Moment hierarchy for the transverse-field Ising ferromagnet on the maple-leaf lattice, J = (−0.5, −1, −1), h = 4

Spins 1/2 with Pauli matrices X, Y, Z sit on the infinite maple-leaf lattice (3⁴.6). Its 2D cell has six sites (A1 to A6), and A4(0,−1) is A4 shifted by (0,−1) cells. Each cell's 15 bonds form three symmetry classes:
class 1, J₁ = −0.5: A1–A2, A1–A5, A2–A5, A3–A4, A3–A6, A4–A6 (making triangles)
class 2, J₂ = −1: A1–A4(0,−1), A2–A6, A3–A5(−1,0) (making dimers)
class 3, J₃ = −1: A1–A3(1,0), A1–A6(0,−1), A2–A3, A2–A4(0,−1), A4–A5(−1,0), A5–A6 (making hexagons)
H = Σ J ZᵢZⱼ − h Σ Xᵢ counts each bond once, with h = 4. Bound the ground-state energy per site, e.

Bounds and proved ranges are rounded outwards (lower ends down, upper ends up). Gaps and percentages come from the printed numbers.

Let z₁, z₂, z₃ be the means of ⟨ZZ⟩ over each class and x that of ⟨X⟩ over the sites. Then e = −0.5 z₁ − 0.5 z₂ − z₃ − 4x. Squares give a first bound. Products are symmetrized, so that anticommuting strings cancel, and a string outside H is bounded by ±1.
Call A1 site 0 and A2, A5, A4(0,−1), A3(1,0), A6(0,−1) sites 1 to 5, with T₁ = Z₀Z₁+Z₀Z₂, T₂ = Z₀Z₃, T₃ = Z₀Z₄+Z₀Z₅ and T₄ = X₀. For V = −1.11 + 0.08 T₁ + 0.13 T₂ + 0.13 T₃ + T₄,
  0 ≤ V² = 1.2321 − 0.1776 T₁ − 0.2886 T₂ − 0.2886 T₃ − 2.22 T₄ + 0.0064 T₁² + 0.0208 T₁T₂ + 0.0208 T₁T₃ + 0.16 T₁T₄ + 0.0169 T₂² + 0.0338 T₂T₃ + 0.26 T₂T₄ + 0.0169 T₃² + 0.26 T₃T₄ + T₄².
On average T₁ = 2z₁, T₂ = z₂, T₃ = 2z₃, T₄ = x, T₁² = 2 + 2z₁, T₁T₂ ≤ 1 + z₃, T₁T₃ ≤ 3 + z₂, T₁T₄ = 0, T₂² = 1, T₂T₃ ≤ 1 + z₁, T₂T₄ = 0, T₃² ≤ 4, T₃T₄ = 0 and T₄² = 1, so −0.3086 z₁ − 0.2678 z₂ − 0.5564 z₃ − 2.22 x ≥ −2.4464.
Multiplying by 1.797 gives e ≥ −4.39619 + R, with the remainder R = 0.05456 z₁ − 0.01877 z₂ − 0.00015 z₃ − 0.01066 x (rounded away from zero). Since z₁ ≥ −1, z₂ ≤ 1, z₃ ≤ 1 and x ≤ 1, R ≥ −0.08414. So e ≥ −4.4804.

Any state bounds e from above. These repeat a unit along the given cell vectors, perhaps with commuting or disjoint gates on top, so that interval arithmetic can evaluate them on the infinite lattice.
optimized unit | repeated by | e ≤
six unentangled spins | (1,0) (0,1) | −4 + 10⁻⁶
six spins with 15 commuting gates exp(−iθSᶻSᶻ), one a bond, in local axes | (1,0) (0,1) | −4.1196
two 12-site clusters | (2,0) (0,2) | −4.0890
one 12-site cluster joined by three 4-site gates | (1,2) (1,0) | −4.1227

The matrix ⟨P†Q⟩ over any list of operators is positive semidefinite in every state. A ground state averaged over symmetries keeps its energy, so entries can be equated under translations and 6 point operations, and many vanish or coincide by spin symmetries and time reversal. Optimizing over the remaining entries, or moments, is a semidefinite program, whose dual certificate is verified in interval arithmetic. The list is centred on A1, with 1 included, and reach is the sum of an operator's sites' distances from the centre, in bonds. For example, with A1, A2, A4(0,−1), A3(1,0) as sites 0 to 3, the matrix's real part includes
P \ Q | Z₀ | Z₁ | Z₂ | Z₃ | iY₀
Z₀ | 1 | z₁ | z₂ | z₃ | x
Z₁ | z₁ | 1 | z₃ | ⟨Z₁Z₃⟩ | 0
Z₂ | z₂ | z₃ | 1 | ⟨Z₂Z₃⟩ | 0
Z₃ | z₃ | ⟨Z₁Z₃⟩ | ⟨Z₂Z₃⟩ | 1 | 0
iY₀ | x | 0 | 0 | 0 | 1

rung | operators added (how many) | moments | e ≥ | relative gap to −4.1227 | uncertified z₁, z₂, z₃, x | seconds
1 | X, Y, Z to reach 1 (18); H's own bond strings to reach 1 (5) | 41 | −4.1794 | 1.4% | 0.22, 0.25, 0.25, 0.92 | <0.1
2 | X, Y, Z to reach 3 (90); H's own bond strings to reach 4 (27) | 430 | −4.1340 | 0.27% | 0.13, 0.18, 0.17, 0.95 | 0.2
3 | other Pauli strings on bonds to reach 2 (72) | 1300 | −4.1297 | 0.17% | 0.12, 0.17, 0.16, 0.96 | 1
4 | X, Y, Z to reach 7 (405); H's own bond strings to reach 6 (60); other Pauli strings on bonds to reach 4 (216) | 6840 | −4.1288 | 0.15% | 0.11, 0.16, 0.15, 0.96 | 100
Here and below, a list inherits the bound of any list that it contains, where that is higher than its own solve gave.

Starting from rung 3's −4.1297, each group of operators is either dropped or extended by one shell, and the extensions' gains were used to choose rung 4:
operators | e ≥ if dropped | next reach (how many) | moments | e ≥ if extended
X, Y, Z | −4.1560 | 4 (147) | 1819 | −4.1292
H's own bond strings | −4.1298 | 5 (48) | 1592 | −4.1297
other Pauli strings on bonds | −4.1340 | 3 (168) | 2526 | −4.1294
Dropping X, Y, Z costs most, 0.0263 or 376% of that rung's gap. Of the extensions that were run, that of X, Y, Z gains most, 0.0005 or 7.1% of that rung's gap.

Rung 4 raises the −4.4804 worked out above to −4.1288, with a separate certificate that isn't printed. So −4.1288 ≤ e ≤ −4.1227, which is 0.1227 to 0.1288 below the unentangled state's −4. Quantum Monte Carlo on 864 sites at temperature 1/10 gives an uncertified −4.1270 ± 0.0015. Minimizing and maximizing a mean under rung 3 and e ≤ −4.1227 bounds it too.
symmetry-averaged mean | rung 4, uncertified | best trial state | proved range
z₁ | 0.112 | 0.091 | 0.063 to 0.176
z₂ | 0.164 | 0.156 | 0.104 to 0.233
z₃ | 0.152 | 0.141 | not run
x | 0.960 | 0.965 | 0.932 to 0.976
ZZ on A1–A6 (2 steps) | 0.049 | not run | 0.001 to 0.116
ZZ on A1–A2(1,0) (2 steps) | 0.040 | not run | −0.009 to 0.110
ZZ on A1–A4(1,−1) (3 steps) | 0.021 | not run | −0.045 to 0.105
ZZ on A1–A4 (3 steps) | 0.015 | not run | not run
ZZ on A1–A3(1,1) (4 steps) | 0.009 | not run | not run

At other values of h, rung 3 and a state with commuting gates, its repeating unit and angles chosen afresh for each row, give these bounds, beside the rung's uncertified means:
h | e ≥ | e ≤ | relative gap | z₁ | z₂ | z₃ | x | ZZ on A1–A6
1 | −2.1266 | −2.1255 | 0.052% | 0.94 | 0.94 | 0.94 | 0.26 | 0.93
2 | −2.5207 | −2.5093 | 0.45% | 0.72 | 0.73 | 0.72 | 0.54 | 0.71
3 | −3.2102 | −3.1777 | 1.0% | 0.32 | 0.36 | 0.35 | 0.84 | 0.27
5 | −5.0988 | −5.0945 | 0.084% | 0.08 | 0.12 | 0.11 | 0.98 | 0.03
6 | −6.0802 | −6.0779 | 0.038% | 0.06 | 0.10 | 0.09 | 0.98 | 0.02
8 | −8.0585 | −8.0576 | 0.011% | 0.04 | 0.07 | 0.07 | 0.99 | 0.01